The ⁹G terms of h¹⁴ with a reversed quadrupole force: a test of Hund's second rule by pair counting

14 electrons occupy the 22 states of one l = 5 shell, without spin–orbit coupling. With n_λ the number of pairs of orbital angular momentum λ,
H = 100 n₀ − 84 n₁ − 49 n₂ − 72 n₃ − 14 n₄ − 6 n₅ + 49 n₆ + 41 n₇ + 59 n₈ − 18 n₉ − 39 n₁₀,
scaled and rounded from Coulomb repulsion on a sphere's surface, with the monopole part dropped and the quadrupole part reversed. Bound E, the lowest of the two ⁹G terms, and compare it with the term that Hund's rules pick.

Bounds are rounded outwards (lower ones down, upper ones up), the certificate's collected terms down, and the distance to Hund's term down. Gaps and percentages come from the printed numbers.

Hund's term ⁹Q occurs once and contains the determinant with m = 5, …, −5 up and m = 5, 4, 3 down. That has n₀ = 3/11, n₁ = 42/11, n₂ = 15/11, n₃ = 98/11, n₄ = 27/11, n₅ = 14, n₆ = 39/11, n₇ ≈ 19.80, n₈ = 51/11, n₉ ≈ 26.48 and n₁₀ = 63/11, so, from the unrounded numbers, E(⁹Q) ≈ −561.08.

Minimizing ⟨H⟩ over mean n_λ ≥ 0, under conditions that every state obeys, bounds E from below. Of the 91 pairs, spin 4 makes Y = n₁ + n₃ + n₅ + n₇ + n₉ = S(S + 1)/2 + 3·14·12/8 = 73 triplets. L = 4 fixes X = 2 n₁ + 6 n₂ + 12 n₃ + 20 n₄ + 30 n₅ + 42 n₆ + 56 n₇ + 72 n₈ + 90 n₉ + 110 n₁₀ at 20 + 14·12·30 = 5060. So E ≥ −4633.5, at n₁ ≈ 39.66, n₉ ≈ 33.34 and n₁₀ = 18. The squares of the charge and spin multipoles of rank k ≤ 10 can't be negative: G_k = 14 + 2 Σ R_k n_λ ≥ 0 and G′_k = 42 + 2 (Σ_(λ odd) − 3 Σ_(λ even)) R_k n_λ ≥ 0, with the 6j symbol R_k = 11(−1)^λ{5 5 λ; 5 5 k}. The eight holes form pairs too. In a channel of w = 2λ + 1 (singlet) or 3(2λ + 1) (triplet) states, reordering the operators counts h_λ = n_λ + w(1 − 2·14/22) ≥ 0 of them, so n₀ ≥ 3/11, n₁ ≥ 27/11, n₂ ≥ 15/11, n₃ ≥ 63/11, n₄ ≥ 27/11, n₅ ≥ 9, n₆ ≥ 39/11, n₇ ≥ 135/11, n₈ ≥ 51/11, n₉ ≥ 171/11 and n₁₀ ≥ 63/11. With v particles unpaired (the seniority), the quasi-spin Casimir gives n₀ = (14 − v)(10 − v)/44. Only v = 8 occurs here, so n₀ = 3/11.

Each step imposes the violated condition that raises the bound most. Only the closest runners-up are named, and bounds come from the unrounded minima.
1. Imposing n₇ ≥ 135/11 gives E ≥ −3596.5, at n₁ ≈ 34.92, n₇ = 135/11, n₉ ≈ 25.81 and n₁₀ = 18. In its place, G₁₀ (which was −52) would give −3959.3, G′₃ (which was −88) would give −4018.1 and n₈ ≥ 51/11 would give −4047.0.
2. Imposing n₈ ≥ 51/11 gives E ≥ −3010.0, at n₁ ≈ 32.92, n₇ = 135/11, n₈ = 51/11, n₉ ≈ 27.81 and n₁₀ = 147/11. In its place, G₁₀ (which was −44) would give −3051.1, n₅ ≥ 9 would give −3083.5 and n₆ ≥ 39/11 would give −3103.7.
3. Imposing n₅ ≥ 9 gives E ≥ −2497.0, at n₁ ≈ 26.78, n₅ = 9, n₇ = 135/11, n₈ = 51/11, n₉ ≈ 24.95 and n₁₀ = 147/11. In its place, n₆ ≥ 39/11 would give −2517.2.
4. Imposing n₆ ≥ 39/11 gives E ≥ −2004.2, at n₁ ≈ 24.04, n₅ = 9, n₆ = 39/11, n₇ = 135/11, n₈ = 51/11, n₉ ≈ 27.69 and n₁₀ = 108/11. In its place, G₁₀ (which was −32) would give −2146.1.
5. G₁₀ = 14 + (352716 n₀ − 293930 n₁ + 203490 n₂ − 116280 n₃ + 54264 n₄ − 20349 n₅ + 5985 n₆ − 1330 n₇ + 210 n₈ − 21 n₉ + n₁₀)/176358 is −27.1 there. Imposing G₁₀ ≥ 0 gives E ≥ −1733.0, at n₂ ≈ 2.41, n₃ ≈ 23.91, n₅ = 9, n₆ = 39/11, n₇ = 135/11, n₈ = 51/11, n₉ ≈ 27.81 and n₁₀ ≈ 7.41. In its place, n₄ ≥ 27/11 would give −1777.1.
6. G₆ = 14 + (13260 n₀ + 3978 n₁ − 5066 n₂ − 5032 n₃ + 2040 n₄ + 5015 n₅ − 1271 n₆ − 4878 n₇ + 4614 n₈ − 1665 n₉ + 225 n₁₀)/6630 is −12.4 there. Imposing G₆ ≥ 0 gives E ≥ −1524.1, at n₁ ≈ 9.05, n₂ ≈ 6.52, n₃ ≈ 8.22, n₅ = 9, n₆ = 39/11, n₇ = 135/11, n₈ = 51/11, n₉ ≈ 34.45 and n₁₀ ≈ 3.30. In its place, G₄ (which was −15) would give −1529.8.
7. G₃ = 14 − (2730 n₀ + 2184 n₁ + 1232 n₂ + 129 n₃ − 805 n₄ − 1260 n₅ − 1036 n₆ − 168 n₇ + 924 n₈ + 1260 n₉ − 900 n₁₀)/1365 is −27.4 there. Imposing G₃ ≥ 0 gives E ≥ −1420.3, at n₁ ≈ 2.94, n₂ ≈ 2.61, n₃ ≈ 15.80, n₅ ≈ 14.89, n₆ = 39/11, n₇ = 135/11, n₈ = 51/11, n₉ ≈ 27.10 and n₁₀ ≈ 7.21. In its place, n₄ ≥ 27/11 would give −1428.0.
8. G₄ = 14 + (234 n₀ + 156 n₁ + 36 n₂ − 69 n₃ − 107 n₄ − 60 n₅ + 36 n₆ + 96 n₇ + 36 n₈ − 108 n₉ + 36 n₁₀)/117 is −8.44 there. Imposing G₄ ≥ 0 gives E ≥ −1119.9, at n₁ ≈ 4.13, n₂ ≈ 2.69, n₃ ≈ 12.98, n₅ ≈ 14.43, n₆ = 39/11, n₇ ≈ 16.22, n₈ = 51/11, n₉ ≈ 25.24 and n₁₀ ≈ 7.13. In its place, G₉ (which was −5.7) would give −1214.0.
9. Imposing n₄ ≥ 27/11 gives E ≥ −890.4, at n₁ ≈ 4.34, n₂ ≈ 1.49, n₃ ≈ 11.73, n₄ = 27/11, n₅ ≈ 12.99, n₆ = 39/11, n₇ ≈ 18.25, n₈ = 51/11, n₉ ≈ 25.69 and n₁₀ ≈ 5.87. In its place, G₉ (which was −1.9) would give −1098.4.
10. Imposing n₀ ≥ 3/11 gives E ≥ −877.9, at n₀ = 3/11, n₁ ≈ 4.12, n₂ ≈ 1.07, n₃ ≈ 12.44, n₄ = 27/11, n₅ ≈ 12.65, n₆ = 39/11, n₇ ≈ 18.22, n₈ = 51/11, n₉ ≈ 25.58 and n₁₀ ≈ 6.02.
11. Imposing n₂ ≥ 15/11 gives E ≥ −834.0, at n₀ = 3/11, n₁ ≈ 5.89, n₂ = 15/11, n₃ ≈ 7.72, n₄ = 27/11, n₅ ≈ 17.04, n₆ = 39/11, n₇ ≈ 15.79, n₈ = 51/11, n₉ ≈ 26.56 and n₁₀ = 63/11.
12. G₅ = 14 − (156 n₀ + 78 n₁ − 22 n₂ − 72 n₃ − 40 n₄ + 33 n₅ + 59 n₆ − 6 n₇ − 66 n₈ + 45 n₉ − 9 n₁₀)/78 is −3.08 there. Imposing G₅ ≥ 0 gives E ≥ −829.9, at n₀ = 3/11, n₁ = 284/55, n₂ = 15/11, n₃ = 511/55, n₄ = 27/11, n₅ = 31/2, n₆ = 39/11, n₇ ≈ 16.79, n₈ = 51/11, n₉ ≈ 26.25 and n₁₀ = 63/11. In its place, G₈ (which was −0.16) would give −833.8.
Now all 31 hold. For a certificate, subtract the conditions with rounded multipliers, collect terms, and give all 91 pairs the lowest coefficient:
H ≥ H − 201.31 h₈ − 173.5 h₆ − 41.08 G₃ − 34.036 G₄ − 185.94 h₄ − 336.54 h₀ − 189.16 h₂ − 1.3551 G₅ − 154.84 (Y − 73) − 1.3002 (X − 5060)
≥ 19166.346 − 219.742 n₀ − 219.739 n₁ − 219.739 n₂ − 219.739 n₃ − 219.739 n₄ − 219.739 n₅ − 219.735 n₆ − 219.739 n₇ − 219.736 n₈ − 219.739 n₉ − 219.737 n₁₀
≥ 19166.346 − 91·219.742 ≥ −830.2. The unrounded certificate, which isn't printed, proves the stronger −829.9.

The best ⁹G vector in 10 determinants, with n_λ ≈ 0.27, 4.36, 1.36, 10.28, 2.45, 14.09, 3.55, 19.10, 4.64, 25.18, 5.73, gives E ≤ −710.9. Its excess of 119.3 over −830.2 comes from the certificate's terms (multiplier times value in the unrounded state), led by 34.036·1.96 for G₄ (56%), 41.08·1.17 for G₃ (40%) and 1.3551·3.11 for G₅ (4%). The linear program (8 ms) leaves a gap of 79% of 149.8, that vector's distance to ⁹Q. For O cubic in the fermion operators, O†O + OO† ≥ 0 has no three-body part. These T1 and T2 conditions (0.2 s) raise the bound to −754.3 (gap 29%).
So −193.3 ≤ E − E(⁹Q) ≤ −149.8, with the lower bound from the run with T1 and T2, whose own certificate isn't printed. The trial state proves that ⁹Q isn't the ground term.

Lower and upper bounds on the lowest term of each of these types, measured from ⁹Q:
term | how many | linear program | + T1, T2 | at most
⁹S | 1 | −294.9 | −211.7 | −5.6
⁹D | 1 | −287.1 | −206.5 | −35.3
⁹F | 1 | −279.3 | −201.1 | 3.9
⁹G | 2 | −268.9 | −193.3 | −149.8
⁹H | 1 | −255.9 | −181.3 | −115.8
⁹I | 2 | −240.3 | −166.5 | −74.4
⁹K | 1 | −222.1 | −149.2 | −38.2
⁹L | 1 | −201.3 | −129.5 | −44.4
⁹M | 1 | −177.8 | −107.2 | 75.6